A sum of squares for the Ising model in a tilted field on an open chain of three sites

Each site has a spin ½ with Pauli matrices X, Y, Z, and a string is a product of these. Enclose the lowest eigenvalue E₀ of
  (a) H = −3Z₁Z₂ − 3Z₂Z₃ − X₁ − 5X₂ − X₃ − 2Z₁ − Z₂ − 2Z₃
  (b) H = −Z₁Z₂ − Z₂Z₃ − 4X₁ − X₂ − 4X₃ − 2Z₁ − Z₂ − 2Z₃
  (c) H = −Z₁Z₂ − Z₂Z₃ − X₁ − X₂ − X₃ − 2Z₁ − 2Z₂ − 2Z₃

Bounds are rounded outwards (lower ones down, upper ones up). Unless stated otherwise, percentages come from the rounded numbers as printed.

(a) Giving each term its own lowest eigenvalue, E₀ ≥ −18. The aim is to write the energy as a constant plus squares A†A, whose means cannot be negative. H is unchanged by the site permutation (1 3). Average the ground state over the group that this generates, and write ≃ between operators that then have equal means. Then H ≃ −6Z₁Z₂ − 2X₁ − 5X₂ − 4Z₁ − Z₂. In A†A, two strings with real coefficients leave a cross term only if they commute, and a relative factor i reverses that. Take
  A₁ = 8 − 3X₃ − 7Z₃
    A₁² = 122 − 48X₃ − 112Z₃ ≃ 122 − 48X₁ − 112Z₁
  A₂ = 1 + 6Z₁ − 9Z₂ + 5iY₂
    A₂†A₂ = 143 + 12Z₁ − 18Z₂ − 108Z₁Z₂ − 90X₂
Let W = 3A₁² + 4A₂†A₂, and compare it with the energy term by term:
operator | coefficient in W | in 72H
Z₁Z₂ | 4·(−108) = −432 | −432
X₁ | 3·(−48) = −144 | −144
X₂ | 4·(−90) = −360 | −360
Z₁ | 3·(−112) + 4·12 = −288 | −288
Z₂ | 4·(−18) = −72 | −72
1 | 3·122 + 4·143 = 938 | 0
So 72H ≃ W − 938. As ⟨W⟩ ≥ 0, E₀ ≥ −469/36 ≥ −13.0278.

For an upper bound, take these blocks side by side (unnormalized, with Z = 1 on ↑):
  7|↑⟩ + |↓⟩ on site 1, with ⟨X₁⟩ = 7/25, ⟨Z₁⟩ = 24/25
  3|↑⟩ + |↓⟩ on site 2, with ⟨X₂⟩ = 3/5, ⟨Z₂⟩ = 4/5
  7|↑⟩ + |↓⟩ on site 3, with ⟨X₃⟩ = 7/25, ⟨Z₃⟩ = 24/25
A term's mean is the product of its parts' means in the blocks. This gives ⟨H⟩ = −3·(24/25)·(4/5) − 3·(4/5)·(24/25) − 7/25 − 5·(3/5) − 7/25 − 2·(24/25) − 4/5 − 2·(24/25) = −12.808.

Hence −13.0278 ≤ E₀ ≤ −12.808, a gap of 1.7% of the trial energy's depth below the spectrum's mean (at 0). Numerically (uncertified) E₀ ≈ −12.8456, so the lower bound has 83% of the slack. Of the unrounded lower bound's slack in the ground state, in shares rounded to add up, the squares in turn hold 44%, 56%.

(b) Term by term, E₀ ≥ −16. Average as before. Then H ≃ −2Z₁Z₂ − 8X₁ − X₂ − 4Z₁ − Z₂. Take
  A₁ = 5 − Z₂Z₃ − 4X₃ − 2Z₃
    A₁² = 46 − 10Z₂Z₃ − 40X₃ − 20Z₃ + 4Z₂ ≃ 46 − 10Z₁Z₂ − 40X₁ − 20Z₁ + 4Z₂
  A₂ = 9 − 9Z₂ + 5iY₂
    A₂†A₂ = 187 − 162Z₂ − 90X₂
Let W = 18A₁² + A₂†A₂:
operator | in W | in 90H
Z₁Z₂ | 18·(−10) = −180 | −180
X₁ | 18·(−40) = −720 | −720
X₂ | −90 | −90
Z₁ | 18·(−20) = −360 | −360
Z₂ | 18·4 − 162 = −90 | −90
1 | 18·46 + 187 = 1015 | 0
So 90H ≃ W − 1015. Thus E₀ ≥ −203/18 ≥ −11.2778.

For an upper bound, take these blocks side by side:
  2|↑⟩ + |↓⟩ on site 1, with ⟨X₁⟩ = 4/5, ⟨Z₁⟩ = 3/5
  4|↑⟩ + |↓⟩ on site 2, with ⟨X₂⟩ = 8/17, ⟨Z₂⟩ = 15/17
  2|↑⟩ + |↓⟩ on site 3, with ⟨X₃⟩ = 4/5, ⟨Z₃⟩ = 3/5
This gives ⟨H⟩ = −(3/5)·(15/17) − (15/17)·(3/5) − 4·(4/5) − 8/17 − 4·(4/5) − 2·(3/5) − 15/17 − 2·(3/5) = −953/85 ≤ −11.2117.

Hence −11.2778 ≤ E₀ ≤ −11.2117, a gap of 0.59% of the trial energy's depth below the spectrum's mean (at 0). Numerically E₀ ≈ −11.2377, so the lower bound has 61% of the slack. The squares hold 31%, 69%.

(c) Term by term, E₀ ≥ −11. Average as before. Then H ≃ −2Z₁Z₂ − 2X₁ − X₂ − 4Z₁ − 2Z₂. Take
  A₁ = 3 − Z₂Z₃ − X₃ − 2Z₃
    A₁² = 15 − 6Z₂Z₃ − 6X₃ − 12Z₃ + 4Z₂ ≃ 15 − 6Z₁Z₂ − 6X₁ − 12Z₁ + 4Z₂
  A₂ = 3 − 3Z₂ + iY₂
    A₂†A₂ = 19 − 18Z₂ − 6X₂
Let W = 2A₁² + A₂†A₂:
operator | in W | in 6H
Z₁Z₂ | 2·(−6) = −12 | −12
X₁ | 2·(−6) = −12 | −12
X₂ | −6 | −6
Z₁ | 2·(−12) = −24 | −24
Z₂ | 2·4 − 18 = −10 | −12
1 | 2·15 + 19 = 49 | 0
So 6H ≃ W − 49 − 2Z₂. As ⟨W⟩ ≥ 0 and no string's mean exceeds 1 in size, E₀ ≥ (−49 − 2)/6 = −17/2 = −8.5.

For an upper bound, take these blocks side by side:
  6|↑⟩ + |↓⟩ on site 1, with ⟨X₁⟩ = 12/37, ⟨Z₁⟩ = 35/37
  7|↑⟩ + |↓⟩ on site 2, with ⟨X₂⟩ = 7/25, ⟨Z₂⟩ = 24/25
  6|↑⟩ + |↓⟩ on site 3, with ⟨X₃⟩ = 12/37, ⟨Z₃⟩ = 35/37
This gives ⟨H⟩ = −(35/37)·(24/25) − (24/25)·(35/37) − 12/37 − 7/25 − 12/37 − 2·(35/37) − 2·(24/25) − 2·(35/37) = −1563/185 ≤ −8.4486.

Hence −8.5 ≤ E₀ ≤ −8.4486, a gap of 0.61% of the trial energy's depth below the spectrum's mean (at 0). Numerically E₀ ≈ −8.4520, so the lower bound has 93% of the slack. The squares hold 52%, 26%, and the leftover terms 22%.